Searching for the best lower bound from a fixed number of operators: 3 electrons in 3 orbitals of the aminomethyl radical with the three bonds at C in one plane

The aminomethyl radical (CH₄N, SMILES [CH2]N), with the three bonds at C in one plane. Bond lengths in Å: C–N 1.39; C–H3 1.07. We keep 3 electrons in 3 localized ROHF/6-31G* orbitals of the doublet, and freeze the other 14. Filled in the mean field: 1 = σ(C–H3). Half filled: 2 = π*(C–N). Empty: 3 = σ*(C–H3).

Let a_p and b_p remove an up and a down electron from orbital p, and E_pq = a_p†a_q + b_p†b_q. Then H = Σ h_pq E_pq + ½ Σ (pq|rs) (E_pq E_rs − δ_qr E_ps) is defined by these rounded integrals, with h_pq = h_qp and (pq|rs) = (qp|rs) = (rs|pq). Any others are set to zero. That can drop small repulsion integrals. With that and the rounding, this H is only a model of the active space. Energies are in millihartree.
h11 = −1827, h22 = −1160, h33 = −893, h12 = 3, h13 = −92, h23 = 3
(11|11) = 705, (11|22) = 457, (11|33) = 648, (22|22) = 505, (22|33) = 449, (33|33) = 649
(12|12) = 41, (13|13) = 155, (23|23) = 25
(11|13) = 8, (11|23) = −2, (22|12) = −2, (22|13) = 98, (33|13) = −8
(12|23) = 28

E₀ is the lowest energy of this finite-basis H for N↑ = 2 up and N↓ = 1 down electrons. Write u_p = a_p†a_p and d_p = b_p†b_p for the occupations. ⟨H⟩ is linear in the moments, the expectation values of normal-ordered products, which make up the reduced density matrices (RDMs). As H is real, we can take the state to be real, so that a product and its adjoint have the same moment. Minimizing ⟨H⟩ over all values of the moments that meet a chosen set of necessary conditions is a semidefinite program, and gives a lower bound (the variational 2-RDM method, or bootstrap).

The N-representability conditions that we impose are:
- Sum rules: ⟨(N↑ − 2)X⟩ = ⟨(N↓ − 1)X⟩ = 0, where X is 1, a_p†a_q or b_p†b_q.
- Box bounds: a product of occupations has a moment between 0 and 1, and any other moment is within ±0.5.
- ⟨A†A⟩ ≥ 0 for each single operator A that is a product of one or two creators or annihilators.
- The square O†O has ⟨O†O⟩ ≥ 0 for every real combination O of the operators in a chosen basis, so that their moment matrix ⟨A†B⟩ is positive semidefinite. It has a block for each way of changing N↑ and N↓: a†a (with b†b and 1), a†b, b†a, aa, ba, bb, a†a†, a†b†, b†b†, a, b, a† and b†. Complete blocks give the P (pair), Q (hole pair) and G (particle–hole) conditions.

This H is small enough to diagonalize, so we do that first. To make a trial state, we take the main kets of the exact lowest state, and optimize and round their amplitudes. This trial state, which we don't normalize, gives an upper bound. In its kets, pq creates the singlet pair a_p†b_q† + a_q†b_p†, pp creates a_p†b_p†, and a lone p creates a_p†.
ψ = 500|11 2⟩ − 43|33 2⟩ + 19|23 1⟩ + 9|13 2⟩
Its energy is U ≈ −3250.881, and its correlation energy, counted from its first ket, is 14.9. The orbitals hold 1.98, 1.00 and 0.02 electrons. By the gap we mean U minus the lower bound, and by a gain or loss a rise or fall of the lower bound. We also solve with complete blocks beforehand, and use that bound and E₀ to judge our progress and decide when to stop.

We start with the operators that act on a single orbital:
Complete blocks: a, b, a†, b†
Block a†a: 1, u1, u2, u3, d1, d2, d3
Block a†b: a1†b1, a2†b2, a3†b3
Block b†a: b1†a1, b2†a2, b3†a3
Block ba: b1a1, b2a2, b3a3
Block a†b†: a1†b1†, a2†b2†, a3†b3†
The bound is then −3601.

We may add 11 operators, and want the smallest gap. We first choose them greedily. At each step we look for single operators or small groups that would rule out the current minimizer, and shortlist them, mainly by cheap estimates that use ψ. We try each candidate by solving again, and keep the one that raises the bound most per operator. Those that we show or work through are picked afterwards: the winner, and a sample that favours large gains and violations. Choices are made before rounding, and ties or very near ties are broken arbitrarily. Gains, losses and computed bounds follow from the rounded gaps, so a very small gain or loss shows as zero. Moments, matrix entries, weights and other diagnostics are each rounded from unrounded values, so they can disagree in the last digits, or show as zero when small. Numbers are computed in floating point unless they are called proved. Proved bounds are rounded outwards, and the windows between them come from the printed numbers, as do percentages. By the minimizer we mean the optimal moments, taken near their analytic centre if they aren't unique.

The dual solution is a certificate: it writes ⟨H⟩ as the bound plus nonnegative terms, such as weighted squares. A term's slack is its value in ψ, so the slacks add up to the gap and show where the bound, or ψ, falls short. In a tight certificate, an operator's square can therefore have a large weight only if the operator nearly annihilates ψ. A certificate's split into squares isn't unique, so squares that we quote in different places can come from different splits.

Step 1. The gap is 350. We try 41 candidates, and show 8.
Terms with most slack, taking at most one from each block: 180(0.5 + ⟨d2a1†a3⟩) has 90; 180(0.5 + ⟨u2b1†b3⟩) has 86.
(a) The minimizer has ⟨u3b1†b3⟩ = 0.5 (0.00 in ψ; coefficient −16 in ⟨H⟩, counting every term with this moment), ⟨u3⟩ = 0.02, ⟨d3⟩ = 0.02 and ⟨d1d3⟩ = 0. For O = u3 − b1†b3,
⟨O†O⟩ = ⟨u3⟩ + [⟨d3⟩ − ⟨d1d3⟩] − 2⟨u3b1†b3⟩ = 0.02 + 0.02 − 1.00 = −0.96, against 0.02 in ψ.
Adding b1†b3 would constrain ⟨u2b1†b3⟩ and ⟨u3b1†b3⟩, whose box-bound terms have slack 86 + 16 = 102. It gains 121.
(b) The minimizer has ⟨a2†b2†b1a3⟩ = −0.5 (0.00 in ψ; coefficient 56 in ⟨H⟩), ⟨u2d2⟩ = 0.00 and ⟨u3d1⟩ = 0. For O = b2a2 + b1a3,
⟨O†O⟩ = ⟨u2d2⟩ + ⟨u3d1⟩ + 2⟨a2†b2†b1a3⟩ = 0.00 + 0.00 − 1.00 = −1.00, against less than 0.01 in ψ.
Adding b1a3 would constrain ⟨a2†b2†b1a3⟩ and ⟨u3b1†b3⟩, whose box-bound terms have slack 28 + 16 = 44. It gains 63.
Gains from other candidates: a3†a1 → 92; a1†b3 → 64; b3†a2 → 0; b3a1 → 62; b3a2 → 0; a3†b1† → 46.
We keep b1†b3, which moves an electron from σ*(C–H3) to σ(C–H3). Since b1†b3 puts an electron into the nearly full σ(C–H3), it nearly annihilates ψ, and its square averages to only 0.0077 there. The new certificate has b1†b3 in the square of b1†b3 − 0.76 u3 − 0.64 u1 + 0.82 + …, with weight 140.

In tables, O combines the new operators, and perhaps some already in the basis, so that its square has a negative average at the minimizer.

Step 2. The gap is 229.4. We try 41 candidates, and show 10.
The off-diagonal moments that lower the minimizer's energy most, relative to ψ, are ⟨d2a1†a3⟩ = −0.5 (0.00 in ψ; coefficient 196 in ⟨H⟩), ⟨a1†b3†b2a2⟩ = −0.5 (0.00 in ψ; coefficient 56 in ⟨H⟩), ⟨a2†b2†b1a3⟩ = −0.5 (0.00 in ψ; coefficient 56 in ⟨H⟩) and ⟨a1†b2†b3a2⟩ = −0.5 (0.00 in ψ; coefficient 56 in ⟨H⟩).
The minimizer has ⟨u2b1†b2⟩ = 0.5 (0.00 in ψ; coefficient −4 in ⟨H⟩), ⟨u2⟩ = 1, ⟨d1⟩ = 0.99, ⟨d2⟩ = 0.00, ⟨u2d1⟩ = 0.99, ⟨u2d2⟩ = 0.00 and ⟨b1†b2⟩ = −0.01. For O = a2†b1† − a2†b2†,
⟨O†O⟩ = [1 − ⟨u2⟩ − ⟨d1⟩ + ⟨u2d1⟩] + [1 − ⟨u2⟩ − ⟨d2⟩ + ⟨u2d2⟩] − 2[⟨u2b1†b2⟩ − ⟨b1†b2⟩] = 0.00 + 0.00 − 1.02 = −1.02, against less than 0.01 in ψ.
Adding a2†b1† would constrain ⟨u2b1†b2⟩, whose box-bound term has slack 2. It gains 2.0. The new minimizer satisfies this square mainly by moving ⟨u2b1†b2⟩ from 0.5 to 0.00.
Other candidates:
add | O | ⟨O†O⟩ | in ψ | gain
a1†a3 | a1†a3 + d2 | −1.0 | 0.01 | 107.5
a3†a1 | d2 + 0.4 a3†a1 | −0.24 | 0.16 | 103.4
a1†b3 | a1†b3 + a3†b3 | −1.0 | <0.01 | 46.6
a3†b2 | a2†b2 − a3†b2 | −0.50 | 0.001 | 0.0
b2†a1 | b1†a1 − 0.2 b2†a1 | −0.063 | 0.041 | 0.0
b3a1 | b3a1 + b2a2 | −1.0 | <0.01 | 48.3
b3a2 | b2a2 + b3a2 | −0.49 | 0.008 | 0.0
a1†b3† | a1†b3† + a2†b2† | −1.0 | <0.01 | 40.7
a2†b3† | a2†b2† + a2†b3† | −0.50 | 0.001 | 0.0
We keep a1†a3, which moves an electron from σ*(C–H3) to σ(C–H3). Since a1†a3 puts an electron into the nearly full σ(C–H3), it nearly annihilates ψ, and its square averages to only 0.0076 there. The new certificate has a1†a3 in the square of u3 − 0.98 d3 + 0.96 a1†a3 − 0.96 b1†b3 + …, with weight 112.

Step 3. The gap is 121.9. We try 40 candidates, and show 8.
Terms with most slack: 56(0.5 + ⟨a1†b3†b2a2⟩) has 28; 56(0.5 + ⟨a2†b2†b1a3⟩) has 28; 56(0.5 + ⟨a1†b2†b3a2⟩) has 28.
(a) The minimizer has ⟨a1†b3†b2a2⟩ = −0.5 (0.00 in ψ; coefficient 56 in ⟨H⟩), ⟨u1⟩ = 0.99, ⟨u2⟩ = 1.00, ⟨d2⟩ = 0.00, ⟨d3⟩ = 0.01, ⟨u1d3⟩ = 0 and ⟨u2d2⟩ = 0. For O = a1†b3† + a2†b2†,
⟨O†O⟩ = [1 − ⟨u1⟩ − ⟨d3⟩ + ⟨u1d3⟩] + [1 − ⟨u2⟩ − ⟨d2⟩ + ⟨u2d2⟩] + 2⟨a1†b3†b2a2⟩ = 0.00 + 0.00 − 1.00 = −1.00, against less than 0.01 in ψ.
Adding a1†b3† would constrain ⟨a1†b3†b2a2⟩, whose box-bound term has slack 28. It gains 28.8.
(b) The minimizer has ⟨a2†b1†b2a3⟩ = −0.5 (−0.04 in ψ; coefficient 56 in ⟨H⟩), ⟨d1⟩ = 0.99 and ⟨u3d1⟩ = 0. For O = a2†b2 − 0.4 a3†b1,
⟨O†O⟩ = [⟨d2⟩ − ⟨u2d2⟩] + 0.16[⟨d1⟩ − ⟨u3d1⟩] + 0.8⟨a2†b1†b2a3⟩ = 0.00 + 0.16 − 0.40 = −0.24, against 0.13 in ψ.
Adding a3†b1 would constrain ⟨a2†b1†b2a3⟩, whose box-bound term has slack 26. It gains 29.5.
Gains from other candidates: a2†a1 → 2.0; b1†a3 → 22.2; b3a1 → 28.8; b1a2 and b1a3 → 32.9; b2a3 → 0.0; a3†b1† → 29.0.
We keep a3†b1, which moves an electron from σ(C–H3) to σ*(C–H3) and flips its spin. To see why a2†b2 and a3†b1 go together, note that a2†b2|23 1⟩ = a3†b1|11 2⟩. These kets have amplitudes 19 and 500 in ψ, so they cancel in a2†b2 − 0.038 a3†b1. Its square averages to 0 in ψ, against 0.0014 for a2†b2 alone. The new certificate has a3†b1 in the square of a2†b2 − 0.49 a3†b3 − 0.49 a1†b1 − 0.06 a3†b1, with weight 483, and its cross terms with a3†b1 supply all of the coefficient 56 of ⟨a2†b1†b2a3⟩ in ⟨H⟩.

Steps 4 to 8, showing only what we keep:
step | gap | add | O | ⟨O†O⟩ | in ψ | gain
4 | 92.4 | b1a3 | b2a2 + b1a3 | −1.0 | <0.01 | 28.1
5 | 64.3 | a1†b3† | a1†b3† + a2†b2† | −1.0 | <0.01 | 28.1
6 | 36.2 | a1†b3 | a1†b3 − a2†b2 | −1.0 | <0.01 | 27.9
7 | 8.32 | a1†b2 | a1†b2 + a2†b2 | −1.0 | <0.01 | 4.17
8 | 4.15 | a2†b1 | a2†b1 + a2†b2 | −1.0 | <0.01 | 3.97

With 8 operators added, the bound is −3251.057 and the gap is 0.176. We stop here, because the gap is already small enough. From now on we allow only 8 operators, instead of 11.

Later choices can make earlier ones redundant, so we next try swaps. We take out each of the added operators in turn, try up to 20 likely others in its place, and list the best of them. For up to seven rounds we make the best swap, unless it gains very little. After the first round, a table may show only the best swap and a random sample of the others.

Swap 1. The gap is 0.176.
Slack in each block or other part of the certificate, leaving out any that rounds to zero: a†a 0.004, a†b 0.024, b 0.074, a† 0.074.
Terms with most slack: the square of b2 + 0.04 b1 + 0.04 b3 with weight 24 has 0.074; the square of a2† − 0.13 a1† − 0.04 a3† with weight 24 has 0.074.
take out | gap without it | put in | gap then
a1†a3 | 17.77 | a3†b2 | 0.094
b1†b3 | 0.209 | a3†b2 | 0.094
a1†b2 | 4.17 | a1†b2† | 0.179
a1†b3 | 30.1 | a1†b2† | 28.06
a2†b1 | 4.15 | b1a2 | 0.389
a3†b1 | 30.9 | b1†a3 | 8.45
b1a3 | 28.21 | a3†b2 | 0.147
a1†b3† | 28.17 | a2†b3 | 0.173
Without a1†a3, the minimizer has ⟨d2a1†a3⟩ = −0.36 (0.00 in ψ; coefficient 196 in ⟨H⟩), ⟨d2⟩ = 0.00, ⟨u1d2⟩ = 0.00 and ⟨u3d2⟩ = 0.00. For O = a1†b2 − a3†b2,
⟨O†O⟩ = [⟨d2⟩ − ⟨u1d2⟩] + [⟨d2⟩ − ⟨u3d2⟩] + 2⟨d2a1†a3⟩ = 0.00 + 0.00 − 0.72 = −0.72, against 0 in ψ.
We swap a1†a3 for a3†b2.

Swap 2. The gap is 0.094.
Slack by part: a†b 0.014, b 0.006, a† 0.074.
take out | gap without it | put in | gap then
b1†b3 | 0.094 | a2†b3 | 0.006
a1†b2 | 21.75 | a3†b1† | 4.16
a1†b3 | 35.5 | b3a1 | 29.92
a3†b1 | 30.8 | b1†a3 | 8.36
b1a3 | 0.237 | a2†b3 | 0.006
Without b1†b3, the minimizer has ⟨d3a2†a3⟩ = −0.04 (0.00 in ψ; coefficient 0 in ⟨H⟩). For A = a2†b3 and B = a3†b3,
⟨A†A⟩ = ⟨d3⟩ − ⟨u2d3⟩ = 0
⟨A†B⟩ = −⟨d3a2†a3⟩ = 0.042, ⟨B†B⟩ = ⟨d3⟩ − ⟨u3d3⟩ = 0.00
So O = A − B has ⟨O†O⟩ = −0.084, against 0.0004 in ψ.
We swap b1†b3 for a2†b3.

Swap 3. The gap is 0.006.
Terms with most slack: the square of a2†b1 + 0.81 a3†b2 − 0.67 a1†b1 + 0.64 a3†b3 + … with weight 228 has 0.006.
take out | gap without it | put in | gap then
a1†b2 | 17.68 | a3†b1† | 0.084
a1†b3 | 33.4 | b3a1 | 27.87
a2†b1 | 0.331 | b2a3 | 0.086
a2†b3 | 0.094 | b3a2 | 0.032
a3†b1 | 28.96 | b1†a3 | 6.36
a3†b2 | 17.71 | a3†b1† | 0.162
b1a3 | 0.006 | – | –
a1†b3† | 0.006 | – | –
These swaps would gain very little, if anything, so we stop.

A greedy search favours the blocks that it has already opened. So for each block that lacks more than 3 operators at the start, we also try filling it first, and using the others only once it stops gaining. In both stages we undo any last steps that gain little per operator. These are the operators picked, with the gap after each:
Block a†a first: b1†b3 → 229.4; a1†a3 → 121.9; a1†a2, a2†a1 and b3†b2 → 61.9; a2†a3, b1†b2 and b2†b1 → 3.75.
Block a†b first: a1†b2, a2†b1, a2†b3 and a3†b2 → 88.8; a1†b3 → 31.4; a3†b1 → 0.006.
Block b†a first: b1†a3 → 294.4; b3†a1 → 203.8; b1†a2, b2†a1, b2†a3 and b3†a2 → 90.9; a1†b3 → 31.5; a1†b3† → 4.69.
Block ba first: b2a1, b3a1 and b1a3 → 122.9; b3a2 → 94.9; b2a3 → 69.1; b1a2 → 11.45; a1†b3 → 0.156; a2†b1 → 0.009.
Block a†b† first: a1†b2†, a1†b3† and a3†b1† → 144.7; a3†b2† → 116.2; a2†b1† → 85.4; a2†b3† → 15.28; a1†b3 → 0.031; a3†b2 → 0.009.
We also try a beam search, with a tighter shortlist. It extends each basis by only its most promising candidates, and keeps the best four such bases of each size, counting those with equal gaps as one. It picks these, with the gap after each: b1†b3 → 229.4; a1†a3 → 121.9; b1a3 → 93.0; b3a1 → 63.4; a1†b3 → 35.0; a3†b1 → 8.32; a1†b2 → 4.15; a2†b1 → 0.173.

We can also work downwards, by completing blocks and then repeatedly dropping the new operators that the certificate needs least, until few enough are left:
blocks completed | new operators | gap with them all | left after pruning | gap
a†a | 12 | 0.006 | a1†a2, a1†a3, a2†a3, a3†a1, a3†a2, b1†b2, b1†b3, b2†b1 | 58.6
all | 48 | 0.006 | a1†b3, a3†b1, a1†b2†, a1†b3†, a2†b1†, a2†b3†, a3†b1†, a3†b2† | 0.029

The best choice that we kept is a1†b2, a1†b3, a2†b1, a2†b3, a3†b1, a3†b2, b1a3 and a1†b3†, with a gap of 0.006 against the greedy 0.176. It has 6 operators in common with the greedy choice.

Completing every block, which gives all of P, Q and G, would leave a gap of 0.006. Adding the T1 and T2 conditions as well, ⟨O†O + OO†⟩ ≥ 0 for every cubic O, would leave 0.006.

For a proof in whole numbers, we take the conditions that we chose, and leave out operators or split blocks wherever that loses little. We then search for whole numbers near their sum-of-squares certificate for 40⟨H⟩, by lattice reduction and simulated annealing, having found nothing good enough for 20⟨H⟩. Each Gram matrix Z below is given by its lower triangle. It is positive semidefinite, since in Gaussian elimination every pivot is positive, and so Σ Z_AB ⟨A†B⟩ ≥ 0.

a1†b3: 73076
a2†b3: −120 56976
a1†b2: 120 −1120 53793
a1†b1: −80 0 40 35903
a3†b3: 1200 −40 0 −6200 35250
a2†b2: −1120 40 −40 −1640 −1000 30710
a2†b1: 0 −3680 −1640 −120 0 120 21869
a3†b2: 0 −1000 −3040 0 40 −40 −1120 16425
a3†b1: −6200 0 0 560 560 −1120 40 40 596
Pivots: 73076, 56976, 53771, 35903, 34160, 30571, 21576, 16157, 0.31

Sum rules: (N↑ − 2)(−25700 + 9700 u1 + 5600 a1†a3 + 6940 u2 − 160 a2†a3 + 10020 u3 + 26423 d1 + 80 b1†b2 + 480 b1†b3 + 34363 d2 + 80 b2†b3 + 61210 d3) + (N↓ − 1)(−78602 + 37680 u1 − 240 a1†a2 + 1760 a1†a3 + 13726 u2 − 80 a2†a3 − 888 d1 + 5600 b1†b3 − 3716 d2 − 160 b2†b3 − 577 d3)
Subtract the averages of all these from 40⟨H⟩. For example, these coefficients of 40⟨H⟩ split as follows:
⟨a1†a3⟩: −7360 = −7360 (sum rules)
⟨b1†b3⟩: −7360 = −6400 (a†b) − 960 (sum rules)
⟨u1b1†b3⟩: 640 = 160 (a†b) + 480 (sum rules)
⟨u2a1†a3⟩: 5600 = 5600 (sum rules)
⟨a1†b1†b3a3⟩: 12400 = 12400 (a†b)
⟨u2b1†b3⟩: 7840 = 7360 (a†b) + 480 (sum rules)
⟨a2†b1†b2a3⟩: 2240 = 2240 (a†b)
The remainder is −130002 − 34⟨u2⟩ + 30⟨u1d2⟩ + 106⟨u1d3⟩ + 2821⟨u2d2⟩ + 93⟨u3d1⟩ + 22⟨u3d2⟩ + 21244⟨d1d2⟩ + 21185⟨d1d3⟩ + 21253⟨d2d3⟩, which by the box bounds is at least −130036.
So E₀ ≥ −130036/40. The computed bound was −3250.887, so this shorter proof gives up 0.013.

With the trial state, we have proved −3250.900 ≤ E₀ ≤ −3250.881, a window of 0.019, or 0.13% of ψ's correlation energy. Our earlier diagonalization gave E₀ ≈ −3250.887, so the lower bound is off by 0.013 and the upper by 0.006.